Choosing N-representability conditions beyond P, Q and G: two C–N π bonds and one N–H σ bond of protonated hydrogen cyanide with its N–H4 bond stretched to 1.30 Å

Protonated hydrogen cyanide (CH₂N⁺, SMILES C#[NH+]), with its N–H4 bond stretched from 1.02 to 1.30 Å. It lies along z. Bond lengths in Å: C–N 1.13. We keep 6 electrons in 6 localized RHF/def2-SVP orbitals, and freeze the other 8. Filled in the mean field: 1 = σ(N–H4), 2 = πx(C–N), 3 = πy(C–N). Empty: 4 = σ*(N–H4), 5 = πx*(C–N), 6 = πy*(C–N).

H = Σ h_pq E_pq + ½ Σ (pq|rs)(E_pq E_rs − δ_qr E_ps), where E_pq = a_p†a_q + b_p†b_q, and a and b annihilate up and down electrons. Our bounds are for this finite model, defined by these rounded integrals, with h_pq = h_qp, (pq|rs) = (qp|rs) = (rs|pq) and all others zero. All energies are in millihartree.
h11 = −3616, h22 = −3306, h33 = −3306, h44 = −2500, h55 = −2735, h66 = −2735, h14 = −520, h25 = 431, h36 = 431
(11|11) = 720, (11|22) = 471, (11|33) = 471, (11|44) = 598, (11|55) = 429, (11|66) = 429, (22|22) = 562, (22|33) = 516, (22|44) = 366, (22|55) = 530, (22|66) = 492, (33|33) = 562, (33|44) = 366, (33|55) = 492, (33|66) = 530, (44|44) = 651, (44|55) = 334, (44|66) = 334, (55|55) = 554, (55|66) = 510, (66|66) = 554
(12|12) = 33, (13|13) = 33, (14|14) = 150, (15|15) = 35, (16|16) = 35, (23|23) = 23, (24|24) = 12, (25|25) = 150, (26|26) = 15, (34|34) = 12, (35|35) = 15, (36|36) = 150, (45|45) = 13, (46|46) = 13, (56|56) = 22
(11|14) = 96, (11|25) = −152, (11|36) = −152, (22|14) = 115, (22|25) = −60, (22|36) = −51, (33|14) = 115, (33|25) = −51, (33|36) = −60, (44|14) = −37, (44|25) = −109, (44|36) = −109, (55|14) = 104, (55|25) = 4, (66|14) = 104, (66|36) = 4
(12|15) = −31, (12|24) = 18, (12|45) = −18, (13|16) = −31, (13|34) = 18, (13|46) = −18, (14|25) = −52, (14|36) = −52, (15|24) = −17, (15|45) = 20, (16|34) = −17, (16|46) = 20, (23|26) = −4, (23|35) = −4, (23|56) = 19, (24|45) = −12, (25|36) = 120, (26|35) = 15, (26|56) = 2, (34|46) = −12, (35|56) = 2

How cheaply can we bound the energy E of the lowest singlet to within 2? The variational 2-RDM (two-electron reduced density matrix) lower bound, or bootstrap, is a semidefinite program. Its unknowns are the one- and two-body moments (expectation values), and it minimizes ⟨H⟩ under conditions that the true state meets. The moments that it finds, the minimizer, need not be those of any state. They can be taken real, and averaged over spin rotations and the changes of orbitals' signs that leave H unchanged. We start with the sum rules ⟨N⟩ = 6, ⟨E_pq N⟩ = 6⟨E_pq⟩ and ⟨S²⟩ = 0, and with ⟨O†O⟩ ≥ 0 for every O that removes two electrons (the P condition), adds two (Q) or moves one (G). At each step we try further conditions, going on to larger ones, up to a limit, if none gains much. We shortlist them by their results, and from that list keep the cheapest that meets the target, or else the cheapest that gains at least three quarters as much as the best.

For orbital 1, say, α1 = a1†a1, β1 = b1†b1, α1′ = 1 − α1, n1 = E11, m1 = 2 − n1, and z1 and d1 project on zero and double occupation. A configuration lists the number of electrons in each orbital. The upper bound comes from a truncated configuration-interaction (CI) trial state, here CI with a fixed number of electrons in each group of orbitals (2 in {1,4}, 2 in {2,5}, 2 in {3,6}), at −13056.33. Its main configurations, with their weights rounded down, are 222000 92.5%, 211011 2.0%, 202020 1.6%, 220002 1.6%, 022200 1.0%, 112110 0.32%. We build several such states with the help of full CI, which is affordable here, and pick one with a small error. Full CI also guides the search, by showing how much is left to gain. Numbers are computed in floating point unless they are called proved. Proved bounds are rounded outwards. Unproved energies and gains can be off by 1 in their last digit, as we round them so that they add up. Working uses the printed numbers, an expectation value given without working uses the unrounded moments, and a 0 may be a small number rounded.

Step 1. P, Q and G give −13065.23, which leaves a gap of 8.90. We show a few of the moments, rounded, in units of 10⁻⁴. We mostly pick ones that differ a lot from the trial state's, or that a test below depends on.
moment | meaning | trial state | minimizer
m1 | holes in σ(N–H4) | 302 | 357
z1 | σ(N–H4) empty | 113 | 172
m1n4 | holes in σ(N–H4) times electrons in σ*(N–H4) | 528 | 679
n4n5 | electrons in σ*(N–H4) times electrons in πx*(C–N) | 55 | 177
n4n6 | electrons in σ*(N–H4) times electrons in πy*(C–N) | 55 | 177
E12E54 | electrons from πx(C–N) to σ(N–H4) and from σ*(N–H4) to πx*(C–N) | 345 | 413
E52E63 | electrons from πx(C–N) to πx*(C–N) and from πy(C–N) to πy*(C–N) | −2746 | −3111
Against the trial state, the minimizer changes the terms of H that move no electrons by +12.3. Among the others, it saves most on moving two electrons from πx(C–N) and πy(C–N) to πx*(C–N) and πy*(C–N) (−8.5), then a pair from σ(N–H4) to σ*(N–H4) (−4.4).
With K = n4 + n5 + n6 electrons excited, ⟨K(K − 1)⟩/⟨K⟩ would be 1 for double excitations alone. It is 1.12 in the trial state and 1.43 in the minimizer, whose excitations come in larger bunches.

To find the numbered tests, we scan thousands of simple inequalities at the minimizer, and pick a few that it breaks, favouring short ones with a large estimated gain.

Erdahl's T2 condition is ⟨O†O + OO†⟩ ≥ 0 for any sum O of products of a creator followed by two annihilators. The three-body terms cancel.
(1) This tests the amplitude for moving two electrons from πx(C–N) and σ*(N–H4) to σ(N–H4) and πx*(C–N) with the T2 operators u = b1†a1a4, v = b2†a1a5 and w = b3†a1a6, writing (u,v) for ⟨u†v + vu†⟩.
(u,u) = ⟨α1β1′α4 + α1′β1α4′⟩ = ⟨α1′ − α1′β1′ − α1′α4 + β1′α4⟩ = 178 − 172 − 174 + 165 = −3, which is already impossible
(v,v) = ⟨α1β2′α5 + α1′β2α5′⟩ = ⟨α1′ − α1′β2′ − α1′α5 + β2′α5⟩ = 178 − 42 − 41 + 220 = 315
(w,w) = ⟨α1β3′α6 + α1′β3α6′⟩ = ⟨α1′ − α1′β3′ − α1′α6 + β3′α6⟩ = 178 − 42 − 41 + 220 = 315
(u,v) = ⟨−a5†b1†b2a4⟩ = −84
(u,w) = ⟨−a6†b1†b3a4⟩ = −84
(v,w) = ⟨−a6†b2†b3a5⟩ = 92
For O = 6u + v + w, (O,O) = 36(−3) + 315 + 315 + 12(−84) + 12(−84) + 2(92) = −1310, which is impossible. The trial state gives 99.

(2) X = α4 + β4 − β1′ takes integer values, so X(X − 1) ≥ 0.
⟨½X(X − 1)⟩ = ⟨β1′ − β1′α4 − β1′β4 + α4β4⟩ = 178 − 165 − 174 + 153 = −8, which is impossible. The trial state gives 0.

T1 is like T2, but for products of three annihilators. T2′ extends T2 by letting each of its two squares add its own single annihilators, on any of the same orbitals, to O. Three sets in braces give the orbitals for each of O's three factors. Doublet or quartet limits O to that spin. We can ask that a few orbitals have a positive reduced density matrix, with only the electron numbers and spins that the other orbitals can complete. Its higher moments are new unknowns, shared with any other condition on those orbitals.
A condition's cost is its number of Lagrange multipliers: one for an equation or inequality, and r(r + 1)/2 for each spin block with r rows, which makes 2034 for P, Q and G. Its least eigenvalue is that of its matrix at the current minimizer, in the moments' units, with a row for each distinct product of operators. Its gain is the rise in the bound when we add it and solve again. A density matrix has a row for each allowed state. Higher moments are chosen to make the least eigenvalue as large as possible, even where kept conditions share them.
To search for good orbitals for a type of condition, we estimate the gains of many choices, solve with up to three of the most promising, and list the best. Other candidates may just take the orbitals of a numbered test. In all we solve with 12 conditions, and list 7.
condition | cost | least eigenvalue | gain
(1) alone | 1 | – | 1.64
(2) alone | 1 | – | 0.11
density matrix of {1,4} | 15 | −2.0 | 0.15
quartet T2 on {1,2}†{1,5}{4,5} | 21 | −24 | 0.59
T2′ on {1,4}†{1}{4} | 39 | −3.2 | 0.02
T1 on {1,4}{1,4}{3,4,6} | 58 | −39 | 1.25
T2 on {1,2,3}†{1}{4,5,6} | 216 | −35 | 1.67
We keep (1) alone, and the gap falls to 7.26.

Step 2.
moment | meaning | trial state | minimizer
m1n4 | holes in σ(N–H4) times electrons in σ*(N–H4) | 528 | 596
m1n5 | holes in σ(N–H4) times electrons in πx*(C–N) | 55 | 160
m1n6 | holes in σ(N–H4) times electrons in πy*(C–N) | 55 | 160
E51² | a pair from σ(N–H4) to πx*(C–N) | 0 | −637
E52E63 | electrons from πx(C–N) to πx*(C–N) and from πy(C–N) to πy*(C–N) | −2746 | −3049
⟨K(K − 1)⟩/⟨K⟩ is 1.30, against 1.12 in the trial state.

(3) X = m1 − n4, or 2 less the electrons in σ(N–H4) and σ*(N–H4), takes integer values, so X² ≥ X.
⟨X⟩ = ⟨m1 − n4⟩ = 357 − 320 = 37
⟨X²⟩ = ⟨m1 + n4 + 2 z1 + 2 d4 − 2 m1n4⟩ = 357 + 320 + 2(139) + 2(120) − 2(596) = 3
⟨½X(X − 1)⟩ = ½(3) − ½(37) = −17, which is impossible. The trial state gives 0.

(4) This tests the amplitude for moving two electrons from πx(C–N) and σ*(N–H4) to σ(N–H4) and πx*(C–N) with the T2 operators u = b5†a1b4, v = b2†a1b1 and w = b1†b4a5.
(u,u) = ⟨α1β4β5′ + α1′β4′β5⟩ = ⟨β4 − α1′β4 + α1′β5 − β4β5⟩ = 160 − 145 + 40 − 25 = 30
(v,v) = ⟨α1β1β2′ + α1′β1′β2⟩ = ⟨β2′ + α1′β1′ − α1′β2′ − β1′β2′⟩ = 341 + 139 − 43 − 27 = 410
(w,w) = ⟨β1′β4α5 + β1β4′α5′⟩ = ⟨1 − β1′ − β4 − α5 + β1′β4 + β1′α5 + β4α5⟩ = 10000 − 179 − 160 − 351 + 153 + 40 + 42 = 9545
(u,v) = ⟨b1†b5†b4b2⟩ = 127
(u,w) = ⟨a5†b5†b1a1⟩ = −318
(v,w) = 0
For O = 20u − 6v + w, (O,O) = 400(30) + 36(410) + 9545 − 240(127) + 40(−318) − 12(0) = −6895, which is impossible. The trial state gives 11966. Mixing in 6895/18861 ≈ 37% of the trial state would repair it, so alone it can close at most that much of the gap.

(5) This tests the amplitude for moving a pair from σ(N–H4) to πx(C–N) with the T1 operators u = a1b1a4, v = a2b2a4 and w = a3b3a4.
(u,u) = ⟨α1β1α4 + α1′β1′α4′⟩ = ⟨α4 + α1′β1′ − α1′α4 − β1′α4⟩ = 160 + 139 − 153 − 145 = 1
(v,v) = ⟨α2β2α4 + α2′β2′α4′⟩ = ⟨α4 + α2′β2′ − α2′α4 − β2′α4⟩ = 160 + 197 − 29 − 29 = 299
(w,w) = ⟨α3β3α4 + α3′β3′α4′⟩ = ⟨α4 + α3′β3′ − α3′α4 − β3′α4⟩ = 160 + 197 − 29 − 29 = 299
(u,v) = ⟨a2†b2†b1a1⟩ = 56
(u,w) = ⟨a3†b3†b1a1⟩ = 56
(v,w) = ⟨a3†b3†b2a2⟩ = 31
For O = 7u − v − w, (O,O) = 49(1) + 299 + 299 − 14(56) − 14(56) + 2(31) = −859, which is impossible. The trial state gives 608.

Braces limit O to some orbitals.
We solve with 26 conditions, and list 12. From a long list like this one we also drop some at random, but never the best of all.
condition | cost | least eigenvalue | gain
(4) alone | 1 | – | 0.08
(5) with any coefficients | 6 | −17 | 0.36
(4) with any coefficients | 6 | −19 | 0.11
density matrix of {1,4} | 15 | −2.2 | 0.11
(3) for every choice of orbitals | 15 | – | 0.10
T2′ on {2,5}†{1,4}{1,4} | 139 | −24 | 0.49
T2 on {1,2,3}†{1}{4,5,6} | 216 | −1.0 | 0.03
T1 on {1,2,3,4} | 220 | −18 | 0.45
T1 on {1,4,5,6} | 220 | −21 | 0.99
T1 on {1,2,4,5} | 220 | −29 | 0.91
quartet T2 on {1,2,4,5} | 300 | −22 | 0.24
T2′ on {1,4}†{1,3}{1,3,4,6} | 583 | −25 | 0.46
The last addition has cut the gain of T2 on {1,2,3}†{1}{4,5,6} from 1.67 to 0.03. We keep T1 on {1,4,5,6}, and the gap falls to 6.27.

Step 3.
moment | meaning | trial state | minimizer
m2n4 | holes in πx(C–N) times electrons in σ*(N–H4) | 55 | 164
m2n5 | holes in πx(C–N) times electrons in πx*(C–N) | 972 | 1088
m3n4 | holes in πy(C–N) times electrons in σ*(N–H4) | 55 | 164
E32E65 | electrons from πx(C–N) to πy(C–N) and from πx*(C–N) to πy*(C–N) | 0 | −131
E52E63 | electrons from πx(C–N) to πx*(C–N) and from πy(C–N) to πy*(C–N) | −2746 | −3003
⟨K(K − 1)⟩/⟨K⟩ is 1.33, against 1.12 in the trial state.

(6) This tests the amplitude for moving two electrons from πx(C–N) and πx*(C–N) to πy(C–N) and πy*(C–N) with the T1 operators u = a1a2a5 and v = a1a3a6.
(u,u) = ⟨α1α2α5 + α1′α2′α5′⟩ = ⟨α5 + α1′α2′ − α1′α5 − α2′α5⟩ = 342 + 22 − 36 − 325 = 3
(v,v) = ⟨α1α3α6 + α1′α3′α6′⟩ = ⟨α6 + α1′α3′ − α1′α6 − α3′α6⟩ = 342 + 22 − 36 − 325 = 3
(u,v) = ⟨a3†a6†a5a2⟩ = −16
For O = u + v, (O,O) = 3 + 3 + 2(−16) = −26, which is impossible. The trial state gives 15.5. So alone it can close at most 26/41.5 ≈ 63% of the gap.

We solve with 12 conditions, and list 6.
condition | cost | least eigenvalue | gain
(6) alone | 1 | – | 0.37
quartet T2 on {4}†{2,5,6}{3,5,6} | 21 | −9.7 | 0.14
T1 on {1}{2,3}{5,6} | 46 | −12 | 0.37
T2′ on {4}†{2,3}{5,6} | 181 | −9.7 | 0.14
T1 on {1,4}{2,3}{2,3,5,6} | 355 | −23 | 1.07
T2 on {2,3,4}†{2,3}{5,6} | 378 | −18 | 0.21
We keep T1 on {1,4}{2,3}{2,3,5,6}, and the gap falls to 5.20.

Step 4.
moment | meaning | trial state | minimizer
m2 | holes in πx(C–N) | 611 | 683
n5 | electrons in πx*(C–N) | 611 | 690
n6 | electrons in πy*(C–N) | 611 | 690
E52² | a pair from πx(C–N) to πx*(C–N) | −2587 | −2690
E52E63 | electrons from πx(C–N) to πx*(C–N) and from πy(C–N) to πy*(C–N) | −2746 | −3006
Against the trial state, the minimizer changes the terms of H that move no electrons by +8.3. Among the others, it saves most on moving two electrons from πx(C–N) and πy(C–N) to πx*(C–N) and πy*(C–N) (−6.1).

Three-positivity is ⟨O†O⟩ ≥ 0 for every O with terms of degree one and three, with the three-body moments as new unknowns.
We solve with 36 conditions, and list 12.
condition | cost | least eigenvalue | gain
(6) alone | 1 | – | 0.00
quartet T2 on {1,2,3} | 45 | 13 | 0.00
T2 on {1,2,4,5}†{1}{1,2,4,5} | 484 | −9.7 | 0.02
T1 on {4,5}{1,2,3,4}{1,3,4,5} | 510 | −10 | 0.10
T1 on {1,3,4,5,6} | 875 | −13 | 0.14
three-positivity on {2,3,6} | 1094 | −0.43 | 0.00
density matrices of {1,2,3,4} and {1,2,4,5} | 1720 | −0.49 | 0.43
all of T1 | 2695 | −22 | 0.73
T2 on {1,2,3,4,5}†{4,5}{1,2,3,4} | 3480 | −11 | 0.03
quartet T2 | 4095 | −14 | 0.66
T2 on {1,2,3,5,6}†{1,5,6}{1,2,3,4} | 8210 | −15 | 0.57
T2 on {1,2,3,4,5,6}†{1,2,3,4}{1,4,5,6} | 17277 | −21 | 1.09
We keep T2 on {1,2,3,4,5,6}†{1,2,3,4}{1,4,5,6}, and the gap falls to 4.11.

We stop here, as the conditions have grown too costly.

These four additions cost 17853, and fall short of the target. Leaving out each addition in turn would lose 0.00, 0.02, 0.01 and 1.09. For comparison, P, Q and G would leave 4.47 with all of T1 at a cost of 2695, or 2.44 with all of T2′ at a cost of 30201.

For the conditions that we kept, the Lagrange multipliers write H as a constant plus terms with nonnegative expectation values (a sum-of-squares certificate, too long to print). Rounding them and the trial state, checking in exact arithmetic and rounding the result outwards proves −13060.44 ≤ E ≤ −13056.32.
Evaluating the certificate in the trial state shows where the remaining gap is, rounded so as to add up: 0.40 in P, 0.92 in Q, 1.62 in G, 0.22 in T1 on {1,4,5,6}, 0.09 in T1 on {1,4}{2,3}{2,3,5,6} and 0.86 in T2 on {1,2,3,4,5,6}†{1,2,3,4}{1,4,5,6}. The other condition has under 0.01. Full CI gives −13057.93, so 1.60 of the gap is the trial state's own error.